Order of two Bloch levels at M in a hexagonal lattice with plane group p6mm

A particle in the infinite continuum has H = −∇² + V, with

V = −0.2 C₁
C₁ = cos x + cos y + cos(x − y)

The coordinates are the phases bᵢ·r of the cell's reciprocal basis, so ∇² = ∂x² + ∂x∂y + ∂y², with energies in units of ħ²b₁²/2m. Reciprocal vectors G = (h, j) have integer entries, and |G|² = h² + hj + j².

At Bloch vector k = (1/2, 0), sector A is even under (x, y) → (x, x − y), and odd under (−x, −x + y). Sector B is even under (−x, −x + y) and (−x, −y). Bound their lowest levels, E_A and E_B, and Δ = E_B − E_A.

Bounds are rounded outwards (lower ones down, upper ones up). Percentages and bounds on Δ come from the printed numbers.

Term by term, V ≥ v = −(0.2×3) = −0.6.

Sector A has symmetrized waves of kinetic energy 0.25, 1.75, 2.25, …, of which six are needed.

function | kinetic energy t | mean square
f₁ = sin(x/2) | 0.25 | 1/2
f₂ = sin(3x/2 − y) + sin(x/2 + y) | 1.75 | 1
f₃ = sin(3x/2) | 2.25 | 1/2
f₄ = sin(3x/2 − 2y) − sin(x/2 − 2y) | 3.25 | 1
f₅ = sin(5x/2 − y) + sin(3x/2 + y) | 4.75 | 1
f₆ = sin(5x/2 − 2y) + sin(x/2 + 2y) | 5.25 | 1

C₁f₁ = −(1/2) f₁ + (1/2) f₂ + (1/2) f₃
Vf₁ = 0.1 f₁ − 0.1 f₂ − 0.1 f₃
C₁f₂ = f₁ + f₃ + (1/2) f₄ + (1/2) f₅ + (1/2) f₆
Vf₂ = −0.2 f₁ − 0.2 f₃ − 0.1 f₄ − 0.1 f₅ − 0.1 f₆

So f₁ has energy θ = 0.25 + 0.1 = 0.35, and squared couplings (after normalization) w₂ = 0.1²×2 = 0.02 and w₃ = 0.1² = 0.01. Orthogonal to f₁ and f₂, H ≥ t + v ≥ 2.25 − 0.6 = 1.65. So E = 0.3259 is a lower bound if the Schur complement of H − E on f₁ and f₂ is nonnegative. Each other function lowers that by at most the product of its couplings over t + v − E, which leaves 1/2 × [[a, b], [b, c]], with
a = 0.0241 − 0.01/1.3241 ≥ 0.01654
c = 2.8482 − 0.04/1.3241 − 0.02/2.3241 − 0.02/3.8241 − 0.02/4.3241 ≥ 2.79953
|b| = |−0.2 − 0.02/1.3241| ≤ 0.21511
As a > 0 and ac ≥ b², E_A ≥ 0.3259. From above, f₁ + u f₂ has energy (0.35 − 0.4 u + 3.5 u²)/(1 + 2 u²), and u = 0.071 gives E_A ≤ 0.3359.

Sector B starts at t = 0.25, 0.75, 1.75, …, of which five are needed.

function | t | mean square
g₁ = cos(x/2) | 0.25 | 1/2
g₂ = cos(x/2 − y) | 0.75 | 1/2
g₃ = cos(3x/2 − y) + cos(x/2 + y) | 1.75 | 1
g₄ = cos(3x/2) | 2.25 | 1/2
g₅ = cos(3x/2 − 2y) + cos(x/2 − 2y) | 3.25 | 1

C₁g₁ = (1/2) g₁ + g₂ + (1/2) g₃ + (1/2) g₄
Vg₁ = −0.1 g₁ − 0.2 g₂ − 0.1 g₃ − 0.1 g₄
C₁g₂ = g₁ + (1/2) g₃ + (1/2) g₅
Vg₂ = −0.2 g₁ − 0.1 g₃ − 0.1 g₅

Here θ = 0.25 − 0.1 = 0.15, and w₂ = 0.2² = 0.04, w₃ = 0.1²×2 = 0.02 and w₄ = 0.1² = 0.01. Keeping g₁ and g₂, with E = 0.054 below 1.75 − 0.6:
a = 0.096 − 0.02/1.096 − 0.01/1.596 ≥ 0.0714
c = 0.696 − 0.02/1.096 − 0.02/2.596 ≥ 0.67
|b| = |−0.2 − 0.02/1.096| ≤ 0.2183
As a > 0 and ac ≥ b², E_B ≥ 0.054. From above, g₁ + u g₂ has energy (0.15 − 0.4 u + 0.75 u²)/(1 + u²), and u = 0.3 gives E_B ≤ 0.090.

So far −0.2819 ≤ Δ ≤ −0.2359, which already puts B lower. Now let P project on a sector's n functions of least kinetic energy, listed above or not. Ritz's upper bound ignores the rest. Schur's lower bound keeps the couplings to them, but lowers V to −0.6 among them. Aronszajn's lowers W = V + 0.6 ≥ 0 to WP(PWP)⁻¹PW, and also bounds the second level, which Temple's inequality needs.

sector | n | Ritz (upper) | Schur | Aronszajn | Temple | (upper − best lower)/splitting | time
A | 1 | 0.350 | 0.318 | 0.319 | 0.314 | 12% | 4 ms
A | 3 | 0.32910 | 0.32892 | 0.32893 | 0.32865 | 0.064% | 3 ms
A | 7 | 0.32894897 | 0.32894881 | 0.32894881 | 0.32894809 | 6.0×10⁻⁵% | 3 ms
B | 1 | 0.15 | −0.07 | −0.03 | −0.18 | 68% | 4 ms
B | 3 | 0.0708 | 0.0620 | 0.0626 | 0.0498 | 3.1% | 4 ms
B | 7 | 0.0642341 | 0.0642267 | 0.0642269 | 0.0641758 | 0.0027% | 3 ms
B | 16 | 0.06422741 | 0.06422740 | 0.06422740 | 0.06422740 | 3.8×10⁻⁶% | 4 ms

Hence −0.26472157 ≤ Δ ≤ −0.26472140, and B is lower. Among all the levels at this k (uncertified), E_A is band 2 and E_B is band 1.

First-order perturbation theory gives Δ = −0.2. Second order gives 0.35 − 0.02/1.5 − 0.01/2 ≈ 0.3317 for A, which is provably too high, by about 1.0% of |Δ|. For B it gives 0.15 − 0.04/0.5 − 0.02/1.5 − 0.01/2 ≈ 0.0517, which is provably too low, by about 4.7% of |Δ|.

Against E_B ≈ 0.064227407 (from a more precise calculation), at n = 7 the Ritz value, 0.064234077, is 0.000006670 too high and the Schur bound, 0.064226761, is 0.000000646 too low. The omitted part of the state has mean kinetic energy 6.4 and mean potential −0.05 (uncertified), where the bound assumes −0.6. Giving every omitted function the least of their kinetic energies, 6.25, makes the Schur bound 0.064226475, which multiplies its error by 1.4.